Boundary terms in a cluster bound for the Hubbard model on the Lieb lattice at n = 1

Spin-½ electrons move on an infinite two-dimensional lattice with sites A, B and C in each cell. Each cell's bonds, with the far end's cell offset in brackets, are A–B, A–C, B–A(1,0), C–A(0,1). Coordination numbers are 4 for A, and 2 for B and C.

  H = −Σ_bonds t T_ij + Σ_sites (U/2) q_i²,

with T_ij = Σ_σ (c†_iσ c_jσ + h.c.) and q_i = n_i − 1. Here t = 1 and U = 12. There is n = 1 electron per site, and e is the ground-state energy per site.

Take the cluster A00 B00 C00 A01 B01, with sites numbered 1 to 5 in that order. Sites are named by position, so B10 is site B of cell (1,0). Which equalities between the means of equivalent operators raise its lower bound on e most, starting from equal weights?

Bounds are rounded outwards (lower ones down, upper ones up). Gaps and percentages come from the printed numbers.

Averaging a ground state over the lattice's symmetries keeps its energy and gives equivalent terms equal means. The equivalent sites are B ~ C. So if a cluster operator h has the same total coefficient, for each type of term, as one cell of H, then 3e = ⟨h⟩, which is at least the lowest level λ of h over all sectors of particle number and Sᶻ. Particle–hole symmetry makes a chemical potential unnecessary. A cluster's means refer to the lowest state of h, or to a mixture if there are several. The cluster has the bonds 12 13 34 45. Equal weights give
  h = −(T_12 + T_13 + T_34 + T_45) + 3(q_1² + q_4²) + 4(q_2² + q_3² + q_5²),
and e ≥ −0.5175. The largest sector has 100 states. Some of the means that should agree are (uncertified)
  q_2² 0.056, q_3² 0.082;
  T_12 0.818, T_13 0.628.

Upper bounds come from trial states. Uncorrelated sites, filled at random so as to minimize just the on-site terms, have energy 0. A Hartree–Fock state (local spins up to 0.49, a net spin of 0.17 per site) gives e ≤ −0.2191. Separate strips holding 15/16 of the bonds, in matrix-product states of bond dimension 120, give e ≤ −0.2466. A gap is the distance from a lower bound to −0.2466, relative to the energy 0.2466 gained over the uncorrelated sites.

If operators F and G are equivalent in the lattice, a multiple of F − G may be added to h, and the best one forces ⟨F⟩ = ⟨G⟩. Below, operators are averaged over the permutations generated by (1 4)(2 5). We write S_i for the spin at i and Y_ij = Σ_σ (c†_iσ c_jσ + h.c.)(n_i,−σ − n_j,−σ)². For the five types of operator whose means disagree most, among simple ones on up to three orbitals, imposing just the most violated relation gives
  Y_12 − Y_13, with mean 0.212: e ≥ −0.5112;
  S_1·S_3 − S_1·S_2, with mean 0.192: e ≥ −0.5058;
  T_12 − T_13, with mean 0.190: e ≥ −0.5125;
  q_3² T_12 − q_2² T_13, with mean 0.033: e ≥ −0.5008;
  q_3² − q_2², with mean 0.026: e ≥ −0.5135.
Each step below makes such trials and keeps the best, reoptimizing all coefficients. An arrow is a translation, and ~ another symmetry.
step | F | G | their sites | ⟨F⟩, ⟨G⟩ before | both after | lower bound | its rise as a share of the starting gap
1 | q_3² T_12 | q_2² T_13 | C00 A00 B00 ~ B00 A00 C00 | 0.056, 0.023 | 0.027 | −0.5008 | 6.2%
2 | S_1·S_3 | S_1·S_2 | A00 C00 ~ A00 B00 | −0.306, −0.561 | −0.420 | −0.4840 | 6.2%
3 | q_2² S_1·S_3 | q_3² S_1·S_2 | B00 A00 C00 ~ C00 A00 B00 | −0.0003, −0.020 | −0.010 | −0.4471 | 14%
4 | Y_12 | Y_13 | A00 B00 ~ A00 C00 | 0.708, 0.504 | 0.586 | −0.4356 | 4.2%
5 | q_3² | q_2² | C00 ~ B00 | 0.073, 0.054 | 0.064 | −0.4154 | 7.5%
6 | T_12 | T_13 | A00 B00 ~ A00 C00 | 0.614, 0.609 | 0.609 | −0.4149 | 0.2%

At step 3 the largest mismatch, 0.121 between Y_12 and Y_13, would have gained 0.0029, against 0.0369 for the one kept. Steps 1, 2, 3 and 4 bring in operators that h did not contain. Rounded to three decimals, the final certificate adds to h
  0.115(q_3² T_12 − q_2² T_13) − 0.252(S_1·S_3 − S_1·S_2) + 1.374(q_2² S_1·S_3 − q_3² S_1·S_2) + 0.614(Y_12 − Y_13) + 6.889(q_3² − q_2²) + 0.565(T_12 − T_13).
With 0, 1, 2, … electrons the lowest levels are about 18.00, 6.68, 2.16, −0.85, −1.245, −1.245, −1.245, −0.85, 2.16, 6.68, 18.00. The proved minimum gives e ≥ −1.2449/3 ≥ −0.4150. A separate certificate, not shown, has less rounded coefficients, and its own minimum over all particle numbers gives −0.4149.

Optimizing the weights of H's terms imposes 2 relations and gives −0.4204. Whole families, with P_ij = c†_i↑ c†_i↓ c_j↓ c_j↑ + h.c. and X_ij = Σ_σ (c†_iσ c_jσ + h.c.)(n_i,−σ − ½), add to that:
family | more relations | lower bound | share of that gap closed
+ P_ij | 1 | −0.4162 | 2.4%
+ S_i·S_j | 1 | −0.4163 | 2.4%
+ q_i q_j | 1 | −0.4165 | 2.2%
+ q_i² q_j² | 1 | −0.4166 | 2.2%
+ q_k² S_i·S_j | 1 | −0.4190 | 0.8%
+ Y_ij | 1 | −0.4194 | 0.6%
+ X_ij | 1 | −0.4199 | 0.3%
+ q_k² T_ij | 1 | −0.4200 | 0.2%
+ the families on up to two orbitals together | 6 | −0.4157 | 2.7%
+ the families on up to three orbitals together | 8 | −0.4149 | 3.2%
The single families' largest mismatches at the optimized weights are P_12 0.036 against P_13 0.031; S_1·S_2 −0.366 against S_1·S_3 −0.445; q_1 q_3 −0.031 against q_1 q_2 −0.036; q_1² q_2² 0.037 against q_1² q_3² 0.032; q_2² S_1·S_3 −0.013 against q_3² S_1·S_2 −0.016; Y_12 0.581 against Y_13 0.573; X_23 0.026 against X_32 0.018; q_3² T_12 0.039 against q_2² T_13 0.034.
The last row took 0.1 s from a warm start, and the six chosen relations reach 100% of its gain over their starting point.

The gap 0.1683 of the best bound splits among the terms of H by the difference of their uncertified means:
term | coefficient per site | mean in the bound | in the best trial state | part of the gap
q_i² on A | 2 | 0.07121 | 0.05648 | −0.0295
q_i² on B and C | 4 | 0.06381 | 0.02946 | −0.1374
T_ij | −4/3 | 0.60937 | 0.35807 | 0.3351
These approximate parts add up to 0.1682.

Result: −0.4149 ≤ e ≤ −0.2466, a gap of 68%. The lower bound comes from the separate certificate for step 6. The best mean-field energy found, −0.2191, is too high by 0.0275 to 0.1958.